Raising a lower bound a few operators at a time: 5 electrons in 5 orbitals of the radical cation of biacetyl with its C5–H12 bond stretched to 1.25 Å

C₄H₆O₂⁺, the radical cation of biacetyl (SMILES CC(=O)C(C)=O, with its heavy atoms numbered from the left), with its C5–H12 bond stretched from 1.09 to 1.25 Å. Bond lengths in Å: C2–O3, C4–O6 1.17; C2–C4 1.73. We keep 5 electrons in 5 delocalized ROHF/6-31G orbitals of the doublet, named by their main parts, and freeze the other 40. Filled in the mean field: 1 = π(C4–O6) − σ(C5–H12), 2 = π(C4–O6) + σ(C5–H12). Half filled: 3 = sp(C2) − p(O3) + sp(C4) + p(O6). Empty: 4 = π*(C4–O6), 5 = σ*(C5–H12).

Let a_p and b_p remove an up and a down electron from orbital p, and E_pq = a_p†a_q + b_p†b_q. Then H = Σ h_pq E_pq + ½ Σ (pq|rs) (E_pq E_rs − δ_qr E_ps) is defined by these rounded integrals, with h_pq = h_qp and (pq|rs) = (qp|rs) = (rs|pq). Any others are set to zero. That can drop small repulsion integrals, apart from their mean field, which we add to h. With that and the rounding, this H is only a model of the active space. Energies are in millihartree.
h11 = −2160, h22 = −2118, h33 = −1758, h44 = −1789, h55 = −1393, h12 = −58, h13 = −6, h14 = −6, h15 = 60, h23 = 2, h24 = 49, h25 = −51, h34 = 5, h45 = −44
(11|11) = 408, (11|22) = 404, (11|33) = 278, (11|44) = 384, (11|55) = 417, (22|22) = 422, (22|33) = 289, (22|44) = 401, (22|55) = 378, (33|33) = 375, (33|44) = 346, (33|55) = 219, (44|44) = 533, (44|55) = 280, (55|55) = 587
(12|12) = 200, (13|13) = 5, (14|14) = 79, (15|15) = 82, (23|23) = 6, (24|24) = 92, (25|25) = 75, (34|34) = 10, (35|35) = 3, (45|45) = 34
(11|12) = −28, (11|13) = 4, (11|14) = −9, (11|15) = −18, (11|23) = −2, (11|24) = −3, (11|25) = 13, (11|34) = −2, (11|45) = −3, (22|12) = 22, (22|13) = 4, (22|14) = −38, (22|15) = −14, (22|24) = −41, (22|25) = 2, (22|34) = −2, (22|45) = 7, (33|12) = 65, (33|14) = 8, (33|15) = −14, (33|24) = −21, (33|25) = 17, (33|34) = 4, (33|35) = −2, (33|45) = 32, (44|12) = 121, (44|14) = 33, (44|15) = −8, (44|23) = 2, (44|24) = −16, (44|25) = 24, (44|45) = 63, (55|12) = −181, (55|13) = 4, (55|14) = −3, (55|23) = −7, (55|24) = 60, (55|25) = −4, (55|34) = −3, (55|45) = −65
(12|13) = −2, (12|14) = −18, (12|15) = −5, (12|23) = 6, (12|24) = −81, (12|45) = 66, (13|14) = −2, (13|23) = 3, (14|15) = −8, (14|24) = 67, (14|25) = 35, (14|35) = −2, (14|45) = 16, (15|24) = 24, (15|25) = −72, (15|45) = −17, (23|24) = −3, (23|34) = −2, (24|25) = 3, (24|35) = −2, (24|45) = −14, (25|35) = −2, (25|45) = 23, (34|35) = 2

E₀ is the lowest energy of this finite-basis H for 5 electrons with total spin 1/2. ⟨H⟩ is linear in the moments γ_pq = ⟨E_pq⟩ and Γ(pq|rs) = ⟨E_pq E_rs⟩ − δ_qr γ_ps, the spin-free one- and two-electron reduced density matrices (RDMs). As H is real, we can take the state to be real, with γ_pq = γ_qp and Γ(pq|rs) = Γ(rs|pq) = Γ(qp|sr). Minimizing ⟨H⟩ over all values of the moments that meet a chosen set of necessary conditions is a semidefinite program, and gives a lower bound (the variational 2-RDM method, or bootstrap).

Our operators are the excitations E_pq, the triplet excitations M_pq = √6 b_p†a_q, the singlet pairs S_pq = b_q a_p + b_p a_q, the triplet pairs T_pq = √6 a_q a_p, the hole pairs S† and T†, and c_p = √2 a_p and c†. The square roots only clear fractions. Averaging a state over all directions of its spin leaves γ and Γ unchanged, so we always do so, for trial states too. Then γ and Γ determine the averages of our operators' products. Normal ordering gives
⟨E_pq†E_rs⟩ = δ_pr γ_qs + Γ(qp|rs)
⟨M_pq†M_rs⟩ = 3δ_pr γ_qs − Γ(qp|rs) − 2Γ(qs|rp)

The N-representability conditions that we impose are:
- Sum rules, two for the number of electrons and one for the total spin: Σ γ_pp = 5, Σ_r Γ(pq|rr) = 4γ_pq and Σ Γ(pq|qp) = −4.
- Box bounds: 0 ≤ γ_pp ≤ 2, 0 ≤ Γ(pp|qq) ≤ 4, and any other γ is within ±1 and Γ within ±2.
- ⟨A†A⟩ ≥ 0 for each single operator A above.
- The square O†O has ⟨O†O⟩ ≥ 0 for every real combination O of the operators in a chosen basis, so that their moment matrix ⟨A†B⟩ is positive semidefinite. It has a block for each type of operator, and the constant 1 counts as type E. Complete blocks give the P (S, T), Q (S†, T†) and G (E, M) conditions.

This H is small enough to diagonalize, so we do that first. To make a trial state, we take the main kets of the exact lowest state, and optimize and round their amplitudes. This trial state, which we don't normalize, gives an upper bound. In its kets, pq creates the singlet pair a_p†b_q† + a_q†b_p†, pp creates a_p†b_p†, and a lone p creates a_p†.
ψ = 500|11 22 3⟩ − 51|11 44 3⟩ − 39|22 44 3⟩ + 38|12 44 3⟩ − 29|22 55 3⟩ − 28|11 55 3⟩ − 26|12 55 3⟩ + 16|11 24 3⟩ + 15|12 45 3⟩ + 10|44 55 3⟩ + 9|14 22 3⟩ + 4|15 24 3⟩ + 3|15 22 3⟩ − 3|24 55 3⟩
Its energy is U ≈ −7190.582, and its correlation energy, counted from its first ket, is 46. The orbitals hold 1.96, 1.95, 1.00, 0.06 and 0.03 electrons. By the gap we mean U minus the lower bound, and by a gain or loss a rise or fall of the lower bound. We also solve with complete blocks beforehand, and use that bound and E₀ to judge our progress and decide when to stop.

We start with these operators in the basis:
Complete blocks: S, S†, T, T†
The bound is then −7211.23.

At each step we look for single operators or small groups that would rule out the current minimizer, and shortlist them, mainly by cheap estimates that use ψ. We try each candidate by solving again, and keep the one that raises the bound most per operator. Those that we show or work through are picked afterwards: the winner, and a sample that favours large gains and violations. Choices are made before rounding, and ties or very near ties are broken arbitrarily. Gains, losses and computed bounds follow from the rounded gaps, so a very small gain or loss shows as zero. Moments, matrix entries, weights and other diagnostics are each rounded from unrounded values, so they can disagree in the last digits, or show as zero when small. Numbers are computed in floating point unless they are called proved. Proved bounds are rounded outwards, and the windows between them come from the printed numbers, as do percentages. By the minimizer we mean the optimal moments, taken near their analytic centre if they aren't unique.

The dual solution is a certificate: it writes ⟨H⟩ as the bound plus nonnegative terms, such as weighted squares. A term's slack is its value in ψ, so the slacks add up to the gap and show where the bound, or ψ, falls short. In a tight certificate, an operator's square can therefore have a large weight only if the operator nearly annihilates ψ. A certificate's split into squares isn't unique, so squares that we quote in different places can come from different splits.

Step 1. The gap is 20.65. We try 22 candidates, and show 5.
Slack in each block or other part of the certificate, leaving out any that rounds to zero: single operators 0.6, S 3.6, S† 4.5, T 5.0, T† 7.0.
Gains from some candidates: E11, E14, E24 and E33 → 2.35; E11, E24 and E33 → 1.66; E11, E24, E33 and E55 → 2.85; M11, M14 and M22 → 0.09; M44 and M45 → 0.87.
A larger group can help where its members can't. So when progress is slow, we may also add many of a block's operators at once, and repeatedly drop those that the certificate needs least. Of the groups along the way that are small enough for one step (never over 14) and keep over 15% of the gain that the pruning starts with, we take the one that gains most per operator. Blocks that are hardly violated or lack fewer than four operators are left out. A dash means that the operators added gain too little to be worth pruning, or that pruning left no such group.
block | lowest eigenvalue if complete | missing operators | gain from all | group left by pruning | its gain | per operator
E | −0.44 | 26 | 18.20 | 1, E12, E14, E24, E41, E42, E52, E55 | 12.86 | 1.61
M | −0.20 | 25 | 6.29 | M11, M12, M14, M15, M21, M22, M25, M41, M44, M45, M55 | 4.37 | 0.40
We keep the constant, E12, E14, E24, E41, E42, E52 and E55.

If a square averages to −v at the minimizer, forcing it up to zero should raise the bound by about kv²/2, where k is its stiffness. A new operator often gains more than that, since it allows other squares too. One extra solve gives the stiffness of every square: 1/k = gᵀ(∇²Φ)⁻¹g, where g is the gradient of that average with respect to the independent moments, and Φ = −μ Σ log det is the interior-point solver's barrier, summed over the blocks and scalar inequalities, at the central path's point with μ = gap/200.

Step 2. The gap is 7.79. We try 24 candidates, and show 11.
Slack by part: single operators 0.3, E 1.1, S 1.5, S† 1.8, T 1.7, T† 1.4.
Terms with most slack, taking at most one from each block: the square of T45 + 0.36 T14 − 0.34 T24 + 0.21 T25 + … with weight 16 has 1.1; the square of E14 + 0.96 E24 − 0.4 E12 + 0.24 E55 + … with weight 105 has 1.1.
(a) The minimizer has Γ(25|33) = 0.04 (0.00 in ψ; coefficient 34 in ⟨H⟩, counting every term with this moment). For A = E33, B = E25, C = E41 and D = 1,
⟨A†A⟩ = γ33 + Γ(33|33) = 1.002
⟨A†B⟩ = Γ(25|33) = 0.038, ⟨B†B⟩ = γ55 + Γ(25|52) = 0.043
⟨A†C⟩ = Γ(14|33) = 0.06, ⟨B†C⟩ = Γ(14|25) = −0.19, ⟨C†C⟩ = γ11 + Γ(14|41) = 1.94
⟨A†D⟩ = γ33 = 1.000, ⟨B†D⟩ = γ25 = −0.001, ⟨C†D⟩ = γ14 = 0.04, ⟨D†D⟩ = 1
So O = A − 0.9B − 0.1C − D has ⟨O†O⟩ = −0.052, against 0.018 in ψ.
Adding E25 and E33 would give the enlarged matrix the lowest eigenvalue −0.057, whose eigenvector's square has stiffness 1000, which suggests a gain of 1.6. They gain 2.31, and separately they gain 0.70 and 0.84.
(b) The minimizer has Γ(25|52) = 0.010 (−0.012 in ψ; coefficient 75 in ⟨H⟩) and Γ(15|51) = 0.009 (−0.013 in ψ; coefficient 82 in ⟨H⟩). For A = M22, B = M55 and C = M11,
⟨A†A⟩ = 3γ22 − 3Γ(22|22) = 0
⟨A†B⟩ = −Γ(22|55) − 2Γ(25|52) = −0.04, ⟨B†B⟩ = 3γ55 − 3Γ(55|55) = 0
⟨A†C⟩ = −Γ(11|22) − 2Γ(12|21) = −0.05, ⟨B†C⟩ = −Γ(11|55) − 2Γ(15|51) = −0.03, ⟨C†C⟩ = 3γ11 − 3Γ(11|11) = 0.02
So O = A + 0.9B + 0.8C has ⟨O†O⟩ = −0.18, against 0.015 in ψ.
Adding M11, M22 and M55 would give eigenvalue −0.078 and stiffness 180, so we expect 0.55. They gain 0.53.
Gains from other candidates: E11 → 0.17; E11, E25 and E33 → 2.36; E13 → 0.02; E22 → 0.10; E25 → 0.70; E33 → 0.84; E35 → 0.28; E45 → 0.10; E53 → 0.33.
We keep E25 and E33. To see why E33 and the constant go together, note that E33|11 22 3⟩ = |11 22 3⟩. So this ket of ψ is annihilated by E33 − 1. Its square averages to 0 in ψ, against 1.0 for E33 alone. The new certificate has E33 in the square of E14 − 0.88 E33 + 0.54 E24 + 0.12 E42 + 0.79 + …, with weight 20, and its cross terms with E33 supply −23 of the coefficient −42 of Γ(24|33) in ⟨H⟩.

Step 3. The gap is 5.48. We try 22 candidates, and show 8.
Slack by part: single operators 0.3, E 0.5, S 1.1, S† 1.4, T 1.3, T† 0.9.
Terms with most slack: the square of T14† − 0.55 T15† − 0.33 T24† + 0.32 T25† + … with weight 16 has 0.8; the square of T45 − 0.45 T15 − 0.33 T24 + 0.29 T14 + … with weight 15 has 0.8.
The minimizer has Γ(55|55) = 0.030 (0.024 in ψ) and Γ(44|55) = 0.027 (0.004 in ψ). For A = M55 and B = M45,
⟨A†A⟩ = 3γ55 − 3Γ(55|55) = 0
⟨A†B⟩ = −3Γ(45|55) = 0.022, ⟨B†B⟩ = 3γ55 − 2Γ(44|55) − Γ(45|54) = 0.045
So O = A − 0.4B has ⟨O†O⟩ = −0.010, against 0.0072 in ψ.
Adding M45 and M55 would give eigenvalue −0.0088 and stiffness 4000, so we expect 0.15. They gain 0.21.
Other candidates:
add | lowest eigenvector of the enlarged matrix | eigenvalue −v | eigenvector's square in ψ | k | kv²/2 | gain
E13 | 0.5 E14 + 0.5 E13 − 0.4 E33 + 0.3 + … | −0.0016 | 0.010 | 440 | <0.01 | 0.01
E15 | 0.6 E24 + 0.6 E15 + 0.3 E14 − 0.2 + … | −0.013 | 0.0064 | 2400 | 0.20 | 0.33
E32, E34 | 0.9 E34 + 0.4 E25 + 0.2 E24 − 0.1 E32 + … | −0.034 | 0.033 | 490 | 0.28 | 0.30
E34 | 0.8 E34 + 0.6 E25 + 0.1 E14 + 0.1 E24 + … | −0.021 | 0.022 | 530 | 0.12 | 0.14
E35 | 0.7 E35 − 0.5 E14 − 0.5 E24 − 0.2 E25 + … | −0.060 | 0.012 | 320 | 0.58 | 0.32
E53 | 0.7 E24 + 0.7 E14 − 0.1 E53 − 0.1 E12 + … | −0.019 | 0.019 | 770 | 0.14 | 0.42
M11, M22, M55 | 0.7 M22 + 0.6 M11 + 0.4 M55 | −0.046 | 0.0069 | 160 | 0.17 | 0.17
We keep E53.

Step 4. The gap is 5.06. We try 22 candidates, and show 10.
The minimizer has Γ(55|55) = 0.029 (0.024 in ψ) and Γ(45|55) = −0.0075 (−0.0052 in ψ; coefficient −130 in ⟨H⟩). For A = M55 and B = M45,
⟨A†A⟩ = 3γ55 − 3Γ(55|55) = 0
⟨A†B⟩ = −3Γ(45|55) = 0.023, ⟨B†B⟩ = 3γ55 − 2Γ(44|55) − Γ(45|54) = 0.050
So O = A − 0.4B has ⟨O†O⟩ = −0.010, against 0.0072 in ψ.
Adding M45 and M55 would give eigenvalue −0.0087 and stiffness 4800, so we expect 0.18. They gain 0.23.
Other candidates:
add | eigenvector | −v | in ψ | k | kv²/2 | gain
E13 | 0.5 E25 − 0.4 E13 + 0.4 E12 + 0.4 E33 + … | −0.0022 | 0.013 | 610 | <0.01 | 0.01
E15 | 0.6 E15 + 0.6 E24 + 0.3 E14 − 0.2 + … | −0.015 | 0.0078 | 2400 | 0.27 | 0.38
E21 | 0.7 E25 − 0.4 E21 + 0.3 E14 − 0.2 E33 + … | −0.0087 | 0.015 | 1400 | 0.05 | 0.19
E34 | 0.8 E34 + 0.5 E25 − 0.2 E55 + 0.2 E24 + … | −0.019 | 0.022 | 520 | 0.09 | 0.11
E35 | 0.7 E35 − 0.5 E14 − 0.5 E24 − 0.2 E25 + … | −0.040 | 0.0069 | 290 | 0.23 | 0.16
E44 | 0.7 E25 + 0.5 E14 + 0.2 E44 + 0.2 E12 + … | −0.0049 | 0.010 | 3100 | 0.04 | 0.09
E54 | 0.5 E25 + 0.5 E14 − 0.4 E24 + 0.3 E54 + … | −0.0039 | 0.011 | 3100 | 0.02 | 0.06
M11, M15, M22 | 0.8 M22 + 0.6 M11 + 0.3 M15 | −0.041 | 0.0077 | 120 | 0.10 | 0.07
M54, M55 | M55 − 0.2 M54 | −0.0067 | 0.0058 | 5900 | 0.13 | 0.18
We keep E15. Note that E15|12 55 3⟩ = −E52|11 22 3⟩. These kets have amplitudes −26 and 500 in ψ, so they cancel in E15 − 0.052 E52. Its square averages to 0.0076 in ψ, against 0.013 for E15 alone. The new certificate has E15 in the square of E24 + 0.66 E15 + 0.33 E33 − 0.4 + …, with weight 27, and its cross terms with E15 supply 36 of the coefficient 48 of Γ(15|42) in ⟨H⟩.

Step 5. The gap is 4.68. We try 22 candidates, and show 10.
(a) The minimizer has Γ(12|51) = −0.009 (0.001 in ψ; coefficient −10 in ⟨H⟩) and γ25 = −0.006 (−0.001 in ψ; coefficient −102 in ⟨H⟩). For A = E15, B = E12, C = E51 and D = E52,
⟨A†A⟩ = γ55 + Γ(15|51) = 0.0194
⟨A†B⟩ = γ25 + Γ(12|51) = −0.0156, ⟨B†B⟩ = γ22 + Γ(12|21) = 0.039
⟨A†C⟩ = Γ(15|15) = −0.143, ⟨B†C⟩ = Γ(12|15) = −0.005, ⟨C†C⟩ = γ11 + Γ(15|51) = 1.95
⟨A†D⟩ = Γ(15|25) = 0.115, ⟨B†D⟩ = Γ(12|25) = 0.009, ⟨C†D⟩ = γ12 + Γ(15|52) = −0.03, ⟨D†D⟩ = γ22 + Γ(25|52) = 1.95
So O = A + 0.4B + 0.07C − 0.06D has ⟨O†O⟩ = −0.0045, against 0.011 in ψ.
Adding E51 would give eigenvalue −0.011 and stiffness 9200, so we expect 0.56. It gains 0.91.
(b) The minimizer has Γ(34|43) = −0.066 (−0.03 in ψ; coefficient 10 in ⟨H⟩), Γ(15|43) = 0.023 (0.000 in ψ; coefficient 0 in ⟨H⟩), γ44 = 0.066, γ55 = 0.029 and Γ(15|51) = −0.009. For O = E34 − 0.7 E15,
⟨O†O⟩ = [γ44 + Γ(34|43)] + 0.49[γ55 + Γ(15|51)] − 1.4Γ(15|43) = 0.000 + 0.010 − 0.032 = −0.022, against 0.036 in ψ.
Adding E34 would give eigenvalue −0.030 and stiffness 270, so we expect 0.12. It gains 0.16.
(c) The minimizer has Γ(14|53) = 0.033 (0.000 in ψ; coefficient −4 in ⟨H⟩), Γ(35|53) = −0.024 (−0.013 in ψ; coefficient 3 in ⟨H⟩) and Γ(14|41) = −0.016. For O = E35 − 0.5 E14,
⟨O†O⟩ = [γ55 + Γ(35|53)] + 0.25[γ44 + Γ(14|41)] − Γ(14|53) = 0.0050 + 0.0125 − 0.0330 = −0.0155, against 0.020 in ψ.
Adding E35 would give eigenvalue −0.045 and stiffness 260, so we expect 0.26. It gains 0.15.
Gains from other candidates: E11 → 0.06; E21 → 0.34; E31 → 0.01; E44 → 0.13; E54 → 0.04; M11 and M22 → 0.07; M45, M54 and M55 → 0.37.
We keep E51. Note that E15|22 55 3⟩ = E51|11 22 3⟩. These kets have amplitudes −29 and 500 in ψ, so they cancel in E15 + 0.058 E51. Its square averages to 0.0062 in ψ, against 0.013 for E15 alone. The new certificate has E51 in the square of E15 − 0.92 E25 + 0.23 E12 + 0.12 E51 + …, with weight 71, and its cross terms with E51 supply 17 of the coefficient 82 of Γ(15|15) in ⟨H⟩.

Step 6. The gap is 3.77. We try 22 candidates, and show 7.
Terms with most slack: the square of E14 + 0.75 E25 + 0.69 E24 − 0.68 E15 + … with weight 51 has 0.6; the square of S23† + 0.55 S13† + 0.43 S12† + 0.41 S22† + … with weight 10 has 0.5; the square of S34 − 0.9 S15 + 0.69 S25 + 0.58 S45 + … with weight 6.4 has 0.37.
The minimizer has Γ(22|22) = 1.947 (1.931 in ψ) and Γ(25|52) = 0.000 (−0.012 in ψ; coefficient 75 in ⟨H⟩). For A = M22, B = M11 and C = M55,
⟨A†A⟩ = 3γ22 − 3Γ(22|22) = 0
⟨A†B⟩ = −Γ(11|22) − 2Γ(12|21) = −0.032, ⟨B†B⟩ = 3γ11 − 3Γ(11|11) = 0.01
⟨A†C⟩ = −Γ(22|55) − 2Γ(25|52) = −0.022, ⟨B†C⟩ = −Γ(11|55) − 2Γ(15|51) = −0.005, ⟨C†C⟩ = 3γ55 − 3Γ(55|55) = 0.01
So O = A + 0.8B + 0.6C has ⟨O†O⟩ = −0.072, against 0.012 in ψ.
Adding M11, M22 and M55 would give eigenvalue −0.037 and stiffness 180, so we expect 0.12. They gain 0.13.
Other candidates:
add | eigenvector | −v | in ψ | k | kv²/2 | gain
E21 | 0.5 E15 + 0.4 E33 + 0.3 E21 − 0.4 + … | −0.0054 | 0.013 | 5600 | 0.08 | 0.34
E31 | 0.8 E24 − 0.5 E25 − 0.1 E31 − 0.1 E14 + … | −0.017 | 0.028 | 71 | 0.01 | 0.02
E34 | 0.7 E34 − 0.5 E15 + 0.4 E25 + 0.1 E24 + … | −0.040 | 0.017 | 230 | 0.18 | 0.18
E35 | 0.7 E35 − 0.5 E14 − 0.5 E24 + 0.1 E12 + … | −0.048 | 0.0075 | 220 | 0.25 | 0.14
M11, M22 | 0.8 M22 + 0.7 M11 | −0.028 | 0.0057 | 110 | 0.04 | 0.04
M22, M55 | 0.8 M22 + 0.6 M55 | −0.019 | 0.038 | 370 | 0.07 | 0.08
We keep E21. Since E21 puts an electron into the nearly full orbital 2, it nearly annihilates ψ, and its square averages to only 0.065 there. The new certificate has E21 in the square of E14 + 0.77 E24 + 0.65 E25 − 0.27 E21 + …, with weight 62, and its cross terms with E21 supply −26 of the coefficient −162 of Γ(12|24) in ⟨H⟩.

Step 7. The gap is 3.43. We try 22 candidates, and show 9.
(a) The minimizer has Γ(24|53) = 0.022 (0.000 in ψ; coefficient −4 in ⟨H⟩) and Γ(14|53) = 0.025 (0.000 in ψ; coefficient −4 in ⟨H⟩). For A = E35, B = E24, C = E14 and D = E42,
⟨A†A⟩ = γ55 + Γ(35|53) = 0
⟨A†B⟩ = Γ(24|53) = 0.022, ⟨B†B⟩ = γ44 + Γ(24|42) = 0.051
⟨A†C⟩ = Γ(14|53) = 0.025, ⟨B†C⟩ = Γ(14|42) = 0.019, ⟨C†C⟩ = γ44 + Γ(14|41) = 0.05
⟨A†D⟩ = Γ(24|35) = 0.00, ⟨B†D⟩ = Γ(24|24) = −0.24, ⟨C†D⟩ = Γ(14|24) = −0.15, ⟨D†D⟩ = γ22 + Γ(24|42) = 1.93
So O = A − 0.5B − 0.4C − 0.1D has ⟨O†O⟩ = −0.030, against 0.026 in ψ.
Adding E35 would give eigenvalue −0.035 and stiffness 260, so we expect 0.16. It gains 0.12.
(b) The minimizer has Γ(25|52) = 0.001 (−0.012 in ψ; coefficient 75 in ⟨H⟩) and Γ(22|22) = 1.944 (1.931 in ψ). For A = M55 and B = M22,
⟨A†A⟩ = 3γ55 − 3Γ(55|55) = 0.005
⟨A†B⟩ = −Γ(22|55) − 2Γ(25|52) = −0.021, ⟨B†B⟩ = 3γ22 − 3Γ(22|22) = 0.012
So O = A + 0.9B has ⟨O†O⟩ = −0.023, against 0.055 in ψ.
Adding M22 and M55 would give eigenvalue −0.013 and stiffness 440, so we expect 0.04. They gain 0.04.
(c) The minimizer has Γ(34|43) = −0.065 (−0.030 in ψ; coefficient 10 in ⟨H⟩), Γ(15|43) = 0.028 (0.000 in ψ; coefficient 0 in ⟨H⟩), γ44 = 0.065, γ55 = 0.030 and Γ(15|51) = −0.004. For O = E34 − 0.6 E15,
⟨O†O⟩ = [γ44 + Γ(34|43)] + 0.36[γ55 + Γ(15|51)] − 1.2Γ(15|43) = 0.000 + 0.009 − 0.034 = −0.025, against 0.035 in ψ.
Adding E34 would give eigenvalue −0.041 and stiffness 180, so we expect 0.15. It gains 0.15.
Gains from other candidates: E11 → 0.12; E23 → 0.01; E44 → 0.13; M15 and M44 → 0.00; M15, M44 and M55 → 0.12; M22, M44 and M55 → 0.18.
We keep E34. Since E34 takes an electron from the nearly empty π*(C4–O6), it nearly annihilates ψ, and its square averages to only 0.030 there. The new certificate has E34 in the square of E34 + 0.72 E33 − 0.24 E55 − 0.74 + …, with weight 6.7, and its cross terms with E34 supply −3.3 of the coefficient −6 of Γ(34|55) in ⟨H⟩.

Step 8. The gap is 3.28. We try 22 candidates.
As a check, we then solve for each operator not yet in block E, with these gains: E11 → 0.13; E13 → 0.01; E22 → 0.02; E23 → 0.01; E31 → 0.00; E32 → 0.23; E35 → 0.12; E43 → 0.01; E44 → 0.12; E45 → 0.02; E54 → 0.03.
The best of these is also the best of our candidates. We keep E32.

Step 9. The gap is 3.05. We try 22 candidates, and show 10.
(a) The minimizer has Γ(22|22) = 1.950 (1.931 in ψ). For A = M22 and B = M12,
⟨A†A⟩ = 3γ22 − 3Γ(22|22) = 0
⟨A†B⟩ = −3Γ(12|22) = 0.021, ⟨B†B⟩ = 3γ22 − 2Γ(11|22) − Γ(12|21) = 0.031
So O = A − 0.5B has ⟨O†O⟩ = −0.013, against 0.057 in ψ.
Adding M12 and M22 would give eigenvalue −0.010 and stiffness 210, so we expect 0.01. They gain 0.01.
(b) The minimizer has Γ(25|52) = 0.003 (−0.012 in ψ; coefficient 75 in ⟨H⟩) and Γ(44|55) = 0.030 (0.004 in ψ). For A = M55, B = M22 and C = M44,
⟨A†A⟩ = 3γ55 − 3Γ(55|55) = 0.01
⟨A†B⟩ = −Γ(22|55) − 2Γ(25|52) = −0.020, ⟨B†B⟩ = 3γ22 − 3Γ(22|22) = 0
⟨A†C⟩ = −Γ(44|55) − 2Γ(45|54) = −0.027, ⟨B†C⟩ = −Γ(22|44) − 2Γ(24|42) = −0.015, ⟨C†C⟩ = 3γ44 − 3Γ(44|44) = 0.01
So O = A + 0.9B + 0.9C has ⟨O†O⟩ = −0.091, against 0.048 in ψ.
Adding M22, M44 and M55 would give eigenvalue −0.037 and stiffness 290, so we expect 0.20. They gain 0.14.
(c) The minimizer has Γ(24|53) = 0.021 (0.000 in ψ; coefficient −4 in ⟨H⟩), Γ(35|53) = −0.030 (−0.013 in ψ; coefficient 3 in ⟨H⟩), γ22 = 1.95, γ44 = 0.063, γ55 = 0.030, Γ(24|24) = −0.24, Γ(24|35) = 0.002 and Γ(24|42) = −0.010. For O = E35 − 0.6 E24 − 0.1 E42,
⟨O†O⟩ = [γ55 + Γ(35|53)] + 0.36[γ44 + Γ(24|42)] + 0.01[γ22 + Γ(24|42)] − 1.2Γ(24|53) − 0.2Γ(24|35) + 0.12Γ(24|24) = 0.0000 + 0.0191 + 0.0194 − 0.0252 − 0.0004 − 0.0288 = −0.0159, against 0.022 in ψ.
Adding E35 would give eigenvalue −0.029 and stiffness 210, so we expect 0.09. It gains 0.10.
Gains from other candidates: E11 → 0.11; E13 → 0.02; E23 → 0.03; E44 → 0.10; M11, M22 and M44 → 0.04; M11 and M44 → 0.01; M22 and M55 → 0.05.
We keep E11. Note that E33|11 22 3⟩ = 0.5 E11|11 22 3⟩. So this ket of ψ is annihilated by E33 − 0.5 E11. Its square averages to 0.014 in ψ, against 1.0 for E33 alone. The new certificate has E11 in the square of E55 − 0.88 E33 − 0.79 E21 + 0.67 E11 − 0.57 E12 + …, with weight 13, and its cross terms with E11 supply −24 of the coefficient −56 of Γ(11|12) in ⟨H⟩.

Step 10. The gap is 2.939. We try 20 candidates, and show 9.
Slack by part: single operators 0.01, E 1.30, S 0.45, S† 0.84, T 0.16, T† 0.18.
(a) The minimizer has Γ(24|53) = 0.019 (0.000 in ψ; coefficient −4 in ⟨H⟩), Γ(35|53) = −0.030 (−0.013 in ψ; coefficient 3 in ⟨H⟩), γ22 = 1.95, γ44 = 0.064, γ55 = 0.030, Γ(24|24) = −0.24, Γ(24|35) = 0.002 and Γ(24|42) = −0.012. For O = E35 − 0.6 E24 − 0.1 E42,
⟨O†O⟩ = [γ55 + Γ(35|53)] + 0.36[γ44 + Γ(24|42)] + 0.01[γ22 + Γ(24|42)] − 1.2Γ(24|53) − 0.2Γ(24|35) + 0.12Γ(24|24) = 0.0000 + 0.0187 + 0.0194 − 0.0228 − 0.0004 − 0.0288 = −0.0139, against 0.022 in ψ.
Adding E35 would give eigenvalue −0.027 and stiffness 220, so we expect 0.080. It gains 0.097.
(b) The minimizer has Γ(44|55) = 0.027 (0.004 in ψ), Γ(44|44) = 0.061 (0.054 in ψ), Γ(55|55) = 0.028 (0.024 in ψ) and Γ(45|54) = 0.003. For O = M55 + 0.9 M44,
⟨O†O⟩ = [3γ55 − 3Γ(55|55)] + 0.81[3γ44 − 3Γ(44|44)] − 1.8[Γ(44|55) + 2Γ(45|54)] = 0.006 + 0.007 − 0.059 = −0.046, against 0.0080 in ψ.
Adding M44 and M55 would give eigenvalue −0.025 and stiffness 270, so we expect 0.084. They gain 0.051.
(c) The minimizer has Γ(44|55) = 0.027 (0.004 in ψ) and Γ(14|41) = −0.016 (−0.032 in ψ; coefficient 79 in ⟨H⟩). For A = M44, B = M55 and C = M11,
⟨A†A⟩ = 3γ44 − 3Γ(44|44) = 0.010
⟨A†B⟩ = −Γ(44|55) − 2Γ(45|54) = −0.033, ⟨B†B⟩ = 3γ55 − 3Γ(55|55) = 0.00
⟨A†C⟩ = −Γ(11|44) − 2Γ(14|41) = −0.025, ⟨B†C⟩ = −Γ(11|55) − 2Γ(15|51) = −0.007, ⟨C†C⟩ = 3γ11 − 3Γ(11|11) = 0.02
So O = A + 0.9B + 0.6C has ⟨O†O⟩ = −0.080, against 0.027 in ψ.
Adding M11, M44 and M55 would give eigenvalue −0.035 and stiffness 320, so we expect 0.20. They gain 0.108.
Gains from other candidates: E13 → 0.015; E22 → 0.071; E44 → 0.071; M11 and M22 → 0.003; M12 and M22 → 0.000; M15 and M44 → 0.003.
We keep E35. The new certificate has E35 in the square of E33 + 0.9 E24 + 0.85 E25 − 0.75 E35 + 0.43 E14 + …, with weight 3.7, and its cross terms with E35 supply −2.4 of the coefficient −4 of Γ(14|53) in ⟨H⟩.

Step 11. The gap is 2.842. We try 22 candidates, and show 8.
add | eigenvector | −v | in ψ | k | kv²/2 | gain
E22 | 0.4 E15 + 0.3 E14 − 0.2 E22 + 0.4 + … | −0.0013 | 0.012 | 11000 | 0.009 | 0.065
E23 | 0.6 E15 + 0.4 E23 − 0.3 E25 − 0.3 E35 + … | −0.0043 | 0.014 | 220 | 0.002 | 0.010
E44 | 0.4 E12 + 0.4 E14 + 0.4 E15 + 0.3 E44 + … | −0.0025 | 0.013 | 7100 | 0.022 | 0.065
E44, E54 | 0.5 E14 + 0.5 E12 − 0.4 E24 + 0.3 E15 + … | −0.0068 | 0.014 | 3000 | 0.069 | 0.230
M11, M22 | 0.7 M22 + 0.7 M11 | −0.014 | 0.0049 | 140 | 0.014 | 0.008
M12, M22 | 0.8 M22 − 0.6 M12 | −0.0040 | 0.043 | 280 | 0.002 | 0.001
M22, M44, M55 | 0.7 M55 + 0.6 M44 + 0.4 M22 | −0.036 | 0.010 | 290 | 0.19 | 0.118
M44, M55 | 0.7 M55 + 0.7 M44 | −0.026 | 0.0045 | 260 | 0.088 | 0.051
We keep E44 and E54.

With 20 operators added, the bound is −7193.194 and the gap is 2.612. We stop here to keep the program small.

To judge what completing one block would gain, we can add up kv²/2 over the negative eigenvectors that it would have at the last minimizer:
block | lowest eigenvalue | Σ kv²/2 | gain
E | −0.011 | 0.035 | 0.159
M | −0.10 | 0.61 | 0.779
Completing every block, which gives all of P, Q and G, would leave a gap of 1.346. Adding the T1 and T2 conditions as well, ⟨O†O + OO†⟩ ≥ 0 for every cubic O, would leave 0.172.

To see which of the first 10 choices still matter, we take each out of the final basis in turn:
operators | gain when added | loss if removed now
1, E12, E14, E24, E41, E42, E52, E55 | 12.86 | 16.49
E25, E33 | 2.31 | 3.32
E53 | 0.42 | 0.54
E15 | 0.38 | 1.64
E51 | 0.91 | 1.07
E21 | 0.34 | 0.47
E34 | 0.15 | 0.215
E32 | 0.23 | 0.160
E11 | 0.11 | 0.153
E35 | 0.097 | 0.098

Every eigenstate is also stationary, with ⟨[H, E_pq]⟩ = 0, which is linear in the same moments.
This is what the most violated of these conditions would have gained at step 5, where the gap was 4.68 and our choice gained 0.91:
condition | value at the minimizer | gain
⟨[H, E14]⟩ = 0 | −3.3 | 0.01
⟨[H, E15]⟩ = 0 | −2.9 | 0.00
⟨[H, E24]⟩ = 0 | −2.9 | 0.00
⟨[H, E35]⟩ = 0 | −2.0 | 0.00
⟨[H, E45]⟩ = 0 | −1.3 | 0.01
Imposing them for all p and q gains 0.04 at that step, 0.005 with the final basis, and 0.000 with complete blocks.

A cheaper search takes the candidate with the highest score per operator at each step, without trying the others. Let −v be the lowest eigenvalue that the candidate's block would have at the minimizer, and s the average in ψ of that eigenvector's square. To offset the factors √6, we divide the violations in blocks M, T and T† by 3 before comparing them. From the same start, each score picks up to 13 operators, and stops sooner if it finds no candidate that fits. These are its picks, and the gap after each:
By the violation v: E11, E24, E33 and E55 → 17.80; E25 and E41 → 14.10; E21 → 12.59; E35 → 12.27; E14, E42 and E52 → 5.56; E34 → 5.38; E32 → 5.19.
By the relative violation v/(v + s): M44 and M45 → 19.78; M24 → 19.33; M14 → 18.92; M12 → 18.72; M11 → 18.61; M55 → 18.53; M25 → 18.31; M15 → 17.80; M13 → 17.78; M35 → 17.70; M21 → 17.12; M34 → 16.99.
By their product v²/(v + s): E11, E24, E33 and E55 → 17.80; E14, E25, E41 and E52 → 10.56; E35 and E42 → 6.16; E15 → 5.75; E34 → 5.58; E12 → 4.80.
By the estimate kv²/2, capped at gap × v/(v + s): E11, E24, E33 and E55 → 17.80; E12 → 15.89; E25 and E41 → 12.10; E14 and E42 → 7.87; E52 → 5.65; E35 → 5.34; E15 → 4.97; E51 → 4.29.
The search above, which also added many operators at once and pruned them, left 3.77 after 13 operators.

The sum-of-squares certificate for the conditions that we chose, rounded to rational numbers and verified in exact arithmetic, proves E₀ ≥ −7193.194. These are some of its main squares:
weight | operator | slack
160 | E15 − 0.76 E25 + 0.23 E24 + 0.18 E21 + … | 0.14
160 | S12† − 0.36 S24† − 0.22 S15† + 0.14 S25† + … | 0.08
120 | E24 + 0.87 E14 + 0.3 E25 − 0.25 + … | 0.14
88 | S55 − 0.48 S45 − 0.38 S25 + 0.36 S15 + … | 0.03
47 | S22† + 0.83 S11† − 0.64 S14† − 0.37 S25† + … | 0.09
44 | S44 + 0.46 S45 + 0.17 S12 + 0.16 S14 + … | 0.06
The operator S15† − 0.8 S25† puts an electron into the combination of orbitals φ1 − 0.8φ2 (where φ_p is orbital p), which already holds 1.97 electrons. So its square averages to only 0.0030 in ψ, against 0.024 for S15† alone.

With the trial state, we have proved −7193.194 ≤ E₀ ≤ −7190.581, a window of 2.613, or 5.7% of ψ's correlation energy. Our earlier diagonalization gave E₀ ≈ −7190.742, so the lower bound is off by 2.452 and the upper by 0.161.